Quantum Max Cut on a graph with 9 vertices and 15 edges, with weights

On 9 qubits, hᵢⱼ = (1 − SWAPᵢⱼ)/2 projects on a singlet. Bound the top eigenvalue λ of Σ w hᵢⱼ over the 15 edges:
w = 3 on 1–8
w = 2 on 3–4, 3–6, 5–6
w = 1 on 1–2, 1–4, 2–3, 2–4, 2–8, 4–5, 5–9, 6–7, 7–8, 7–9, 8–9

Bounds are rounded outwards (lower ones down, upper ones up). Percentages come from the printed bounds, and the share of λ that the matching achieves is rounded down.

Any state's score bounds λ from below. A maximum cut, {1,2,3,5,7} | {4,6,8,9}, misses 1–2, 2–3, 8–9, and scores 17/2 as a product state. Singlets on the matching 1–8, 3–4, 5–6, 7–9 leave 1/4 on the other edges, and score 8 + 12/4 = 11.

From above, a star of d edges has Σh ≤ (d+1)/2, so the positive parts of 2⟨h⟩ − 1 form a fractional matching. Its dual, yᵢ + yⱼ ≥ w with y = 2 on {1} and 1 on {3,4,5,6,8,9} (0 elsewhere), gives λ ≤ (20 + 8)/2 = 14.

Squares of Hermitian operators are nonnegative, and expand by h² = h and {hᵢⱼ, hᵢₖ} = (hᵢⱼ + hᵢₖ − hⱼₖ)/2.
  (6 − 2h₁₄ − 5h₁₈)² = 36 − 15h₁₄ − 30h₁₈ − 5h₄₈, weight 2
  (3 − 2(h₃₄ + h₃₆))² = 9 − 6(h₃₄ + h₃₆) − 2h₄₆, weight 5
  (2 − (h₄₅ + h₅₆ + h₅₉))² = 4 − 2(h₄₅ + h₅₆ + h₅₉) − 0.5(h₄₆ + h₄₉ + h₆₉), weight 15
  (2 − (h₃₆ + h₅₆ + h₆₇))² = 4 − 2(h₃₆ + h₅₆ + h₆₇) − 0.5(h₃₅ + h₃₇ + h₅₇), weight 15
  (3 − 2(h₁₂ + h₁₈ + h₂₈))² = 9 − 6(h₁₂ + h₁₈ + h₂₈), weight 5
  (3 − 2(h₂₃ + h₂₄ + h₃₄))² = 9 − 6(h₂₃ + h₂₄ + h₃₄), weight 5
  (3 − 2(h₇₈ + h₇₉ + h₈₉))² = 9 − 6(h₇₈ + h₇₉ + h₈₉), weight 5
The weighted sum is ≥ 0, with constant 2×36 + 5×9 + 15×4 + 15×4 + 5×9 + 5×9 + 5×9 = 372. Dropping non-edges, each coefficient of −h should reach 30w:
  1–2: 5×6 = 30
  1–4: 2×15 = 30
  1–8: 2×30 + 5×6 = 90
  2–3: 5×6 = 30
  2–4: 5×6 = 30
  2–8: 5×6 = 30
  3–4: 2×5×6 = 60
  3–6: 5×6 + 15×2 = 60
  4–5: 15×2 = 30
  5–6: 2×15×2 = 60
  5–9: 15×2 = 30
  6–7: 15×2 = 30
  7–8: 5×6 = 30
  7–9: 5×6 = 30
  8–9: 5×6 = 30
So λ ≤ 372/30 = 12.4.

Diagonalization certifies 11.91322 ≤ λ ≤ 11.91323. Measured from the lower end, the stars are 18% off and these squares 4.1%. At level k of a hierarchy, a semidefinite program finds the best sum of squares of degree-k polynomials in Paulis or swaps:
  Pauli level 1 (36 moments): λ ≤ 15.8936, 33% off
  swap level 1 (414 moments): λ ≤ 11.9944, 0.68% off
  Pauli level 2 (414 moments, 0.2 s): λ ≤ 11.9321, 0.16% off
  swap level 1 plus products of two edges (1511 moments, 3 s): λ ≤ 11.91323, <0.001% off

Uncertified ⟨h⟩ at swap level 1 (in brackets, the top eigenstate): 0.25 (0.23) on 1–2, 0.41 (0.35) on 1–4, 0.96 (0.99) on 1–8, 0.29 (0.24) on 2–3, 0.34 (0.31) on 2–4, 0.29 (0.27) on 2–8, 0.79 (0.83) on 3–4, 0.65 (0.64) on 3–6, 0.59 (0.59) on 4–5, 0.74 (0.75) on 5–6, 0.61 (0.58) on 5–9, 0.55 (0.54) on 6–7, 0.35 (0.31) on 7–8, 0.84 (0.88) on 7–9, 0.25 (0.23) on 8–9. The relaxation puts 12.079 on the 36 pairs within {1…9}, where a total spin ≥ 1/2 allows (9 − 1)(9 + 3)/8 = 12. That constraint alone gives 11.9830, closing 14% of the gap.

Total spin 9/2 scores 0. For each lower total spin S, the top eigenvalue, and its bound from swap level 1 with ⟨hS²⟩ = S(S+1)⟨h⟩ imposed:
  S = 7/2, irrep [8,1], dimension 9 − 1 = 8: 4.490; bound 4.493
  S = 5/2, irrep [7,2], dimension 36 − 9 = 27: 8.587; bound 8.655
  S = 3/2, irrep [6,3], dimension 84 − 36 = 48: 10.950; bound 11.026
  S = 1/2, irrep [5,4], dimension 126 − 84 = 42: 11.913; bound 11.979
Only S = 1/2 has a bound reaching λ.

By the printed squares alone, the matching achieves 11/12.4 ≥ 88.7% of λ.